A rational local energy for a quartic potential in two dimensions

(a) A particle in two dimensions has H = −∇² + V with V = r⁴ (ħ²/2m = 1). E₀ is its lowest energy. Bound E₀ by Barta's inequality, with a polynomial factor in the positive function, and by a trial state.
(b) E₀ is its lowest energy with angular momentum ℓ = 1. The rest is as in (a).
(c) E₀ is its lowest energy with angular momentum ℓ = 2. The rest is as in (a).

Bounds are rounded outwards (lower ones down, upper ones up). Gaps and percentages come from the rounded numbers as printed.

(a) The ground state has no node, so work among radial states. Here ∇²ψ = ψ″ + ψ′/r, with weight r.

If ψ > 0 and U = Hψ/ψ, the energy of any gψ is ∫ψ²(g′² + Ug²) with the same weight, so E₀ ≥ inf U.

Take ψ = φ = e^(−2r²/3). Then
  ψ′/φ = −4r/3
  ∇²ψ/φ = 16r²/9 − 8/3
  U = r⁴ − 16r²/9 + 8/3
  U − 15/8 = r⁴ − 16r²/9 + 19/24 = (r² − 8/9)² + 1/648 ≥ 0
so E₀ ≥ 15/8 = 1.875.

Take ψ = (1 + 7r²/16)φ with φ = e^(−r²). Then
  ψ′/φ = −7r³/8 − 9r/8
  ∇²ψ/φ = 7r⁴/4 − 5r²/4 − 9/4
  U = (7r⁶/16 − 3r⁴/4 + 5r²/4 + 9/4)/(1 + 7r²/16)
  (7r² + 16)(U − 11/5) = 7r⁶ − 12r⁴ + 23r²/5 + 4/5 = 7r²(r² − 1)² + 2(r² − 3/5)² + 2/25 ≥ 0
so E₀ ≥ 11/5 = 2.2.

Upper bound, from the last function. Averaging over the normalized φ², ⟨rⁿ⁺²⟩/⟨rⁿ⟩ = (n + 2)/4, so ⟨r²⟩ = 1/2, ⟨r⁴⟩ = 1/2, ⟨r⁶⟩ = 3/4 and ⟨r⁸⟩ = 3/2. Then
  norm = ⟨49r⁴/256 + 7r²/8 + 1⟩ = 49/512 + 7/16 + 1 = 785/512
  kinetic = ⟨49r⁶/64 + 63r⁴/32 + 81r²/64⟩ = 147/256 + 63/64 + 81/128 = 561/256
  potential = ⟨49r⁸/256 + 7r⁶/8 + r⁴⟩ = 147/512 + 21/32 + 1/2 = 739/512
and E₀ ≤ (561/256 + 739/512)/(785/512) = 1861/785 < 2.371.

So 2.200 ≤ E₀ ≤ 2.371, a gap of 7.3% of the zero-point energy. Numerically (uncertified) E₀ ≈ 2.3448. On the same scale the lower bounds 1.875 and 2.200 miss it by 20% and 6.2%, and the upper by 1.1%.

(b) Writing ψ = re^(iθ)f(r) makes f a radial function in 4 dimensions, with ∇²f = f″ + 3f′/r and weight r³.

If f > 0 and U = Hf/f, the energy of any gf is ∫f²(g′² + Ug²) with the same weight, so E₀ ≥ inf U.

Take f = φ = e^(−3r²/4). Then
  f′/φ = −3r/2
  ∇²f/φ = 9r²/4 − 6
  U = r⁴ − 9r²/4 + 6
  U − 303/64 = r⁴ − 9r²/4 + 81/64 = (r² − 9/8)² ≥ 0
so E₀ ≥ 303/64 > 4.7343.

Take f = (1 + r²/2)φ with φ = e^(−23r²/20). Then
  f′/φ = −23r³/20 − 13r/10
  ∇²f/φ = 529r⁴/200 − 391r²/100 − 26/5
  U = (r⁶/2 − 329r⁴/200 + 391r²/100 + 26/5)/(1 + r²/2)
  (r² + 2)(U − 41/8) = r⁶ − 329r⁴/100 + 539r²/200 + 3/20 = (r² − 5/3)²(r² + 13/300) + 37r²/600 + 4/135 ≥ 0
so E₀ ≥ 41/8 = 5.125.

Take f = (1 + 18r²/25 + 21r⁴/100)φ with φ = e^(−7r²/5). Then
  f′/φ = −147r⁵/250 − 147r³/125 − 34r/25
  ∇²f/φ = 1029r⁶/625 − 882r⁴/625 − 406r²/125 − 136/25
  U = (21r⁸/100 − 579r⁶/625 + 1507r⁴/625 + 406r²/125 + 136/25)/(1 + 18r²/25 + 21r⁴/100)
  (21r⁴ + 72r² + 100)(U − 16/3) = 21r⁸ − 2316r⁶/25 + 3228r⁴/25 − 296r²/5 + 32/3 = 21(r⁴ − 386r²/175 + 3/5)² + (7662/4375)(r² − 3955/3831)² + 4751/3831 ≥ 0
so E₀ ≥ 16/3 > 5.3333.

Upper bound. The mean energy of any trial state is at least E₀. The state f = e^(−ar²/2) has ⟨rⁿ⁺²⟩/⟨rⁿ⟩ = (n + 4)/(2a), and kinetic energy 2a. So ⟨H⟩ = 2a + 6/a², which has a minimum near a = 1.82, and a = 7/4 gives E₀ ≤ 7/2 + 96/49 = 535/98 < 5.4592.

A more flexible state does better. Take f = (1 + 3r²/4)φ with φ = e^(−5r²/4), so that f′/φ = −15r³/8 − r. Averaging over the normalized φ², ⟨rⁿ⁺²⟩/⟨rⁿ⟩ = (n + 4)/5, so ⟨r²⟩ = 4/5, ⟨r⁴⟩ = 24/25, ⟨r⁶⟩ = 192/125 and ⟨r⁸⟩ = 384/125. Then
  norm = ⟨9r⁴/16 + 3r²/2 + 1⟩ = 27/50 + 6/5 + 1 = 137/50
  kinetic = ⟨225r⁶/64 + 15r⁴/4 + r²⟩ = 27/5 + 18/5 + 4/5 = 49/5
  potential = ⟨9r⁸/16 + 3r⁶/2 + r⁴⟩ = 216/125 + 288/125 + 24/25 = 624/125
and E₀ ≤ (49/5 + 624/125)/(137/50) = 3698/685 < 5.3986.

So 5.3333 ≤ E₀ ≤ 5.3986, a gap of 1.2% of the height above the bottom of the well. Numerically (uncertified) E₀ ≈ 5.39423. On the same scale the lower bounds 4.7343, 5.1250 and 5.3333 miss it by 12%, 5.0% and 1.1%, and the upper bounds 5.4592 and 5.3986 by 1.2% and 0.081%.

(c) Writing ψ = r²e^(2iθ)f(r) makes f a radial function in 6 dimensions, with ∇²f = f″ + 5f′/r and weight r⁵.

Take f = φ = e^(−5r²/6). Then
  f′/φ = −5r/3
  ∇²f/φ = 25r²/9 − 10
  U = r⁴ − 25r²/9 + 10
  U − 8 = r⁴ − 25r²/9 + 2 = (r² − 25/18)² + 23/324 ≥ 0
so E₀ ≥ 8.

Take f = (1 + 5r²/12)φ with φ = e^(−7r²/6). Then
  f′/φ = −35r³/36 − 3r/2
  ∇²f/φ = 245r⁴/108 − 77r²/18 − 9
  U = (5r⁶/12 − 137r⁴/108 + 77r²/18 + 9)/(1 + 5r²/12)
  (5r² + 12)(U − 343/40) = 5r⁶ − 137r⁴/9 + 203r²/24 + 51/10 = (r² − 17/10)²(5r² + 30/17) + 2r⁴/153 + r²/120 ≥ 0
so E₀ ≥ 343/40 = 8.575.

Take f = (1 + 2r²/3 + r⁴/4)φ with φ = e^(−89r²/60). Then
  f′/φ = −89r⁵/120 − 44r³/45 − 49r/30
  ∇²f/φ = 7921r⁶/3600 − 12193r⁴/2700 − 893r²/300 − 49/5
  U = (r⁸/4 − 5521r⁶/3600 + 14893r⁴/2700 + 893r²/300 + 49/5)/(1 + 2r²/3 + r⁴/4)
  (3r⁴ + 8r² + 12)(U − 177/20) = 3r⁸ − 5521r⁶/300 + 35677r⁴/900 − 877r²/25 + 57/5 = (r² − 9/4)²[3(r² − 5/6)² + 439r²/6075 + 91/540] + 593r⁶/24300 + 97r⁴/3600 ≥ 0
so E₀ ≥ 177/20 = 8.85.

Upper bound. The state f = e^(−ar²/2) has ⟨rⁿ⁺²⟩/⟨rⁿ⟩ = (n + 6)/(2a), and kinetic energy 3a. So ⟨H⟩ = 3a + 12/a², which has a minimum near a = 2.00, and a = 2 gives E₀ ≤ 6 + 3 = 9.

A more flexible state does better. Take f = (1 + 5r²/6)φ with φ = e^(−4r²/3), so that f′/φ = −20r³/9 − r. Averaging over the normalized φ², ⟨rⁿ⁺²⟩/⟨rⁿ⟩ = 3(n + 6)/16, so ⟨r²⟩ = 9/8, ⟨r⁴⟩ = 27/16, ⟨r⁶⟩ = 405/128 and ⟨r⁸⟩ = 3645/512. Then
  norm = ⟨25r⁴/36 + 5r²/3 + 1⟩ = 75/64 + 15/8 + 1 = 259/64
  kinetic = ⟨400r⁶/81 + 40r⁴/9 + r²⟩ = 125/8 + 15/2 + 9/8 = 97/4
  potential = ⟨25r⁸/36 + 5r⁶/3 + r⁴⟩ = 10125/2048 + 675/128 + 27/16 = 24381/2048
and E₀ ≤ (97/4 + 24381/2048)/(259/64) = 74045/8288 < 8.9341.

So 8.8500 ≤ E₀ ≤ 8.9341, a gap of 0.94% of the height above the bottom of the well. Numerically (uncertified) E₀ ≈ 8.92808. On the same scale the lower bounds 8.0000, 8.5750 and 8.8500 miss it by 10%, 4.0% and 0.87%, and the upper bounds 9.0000 and 8.9341 by 0.81% and 0.067%.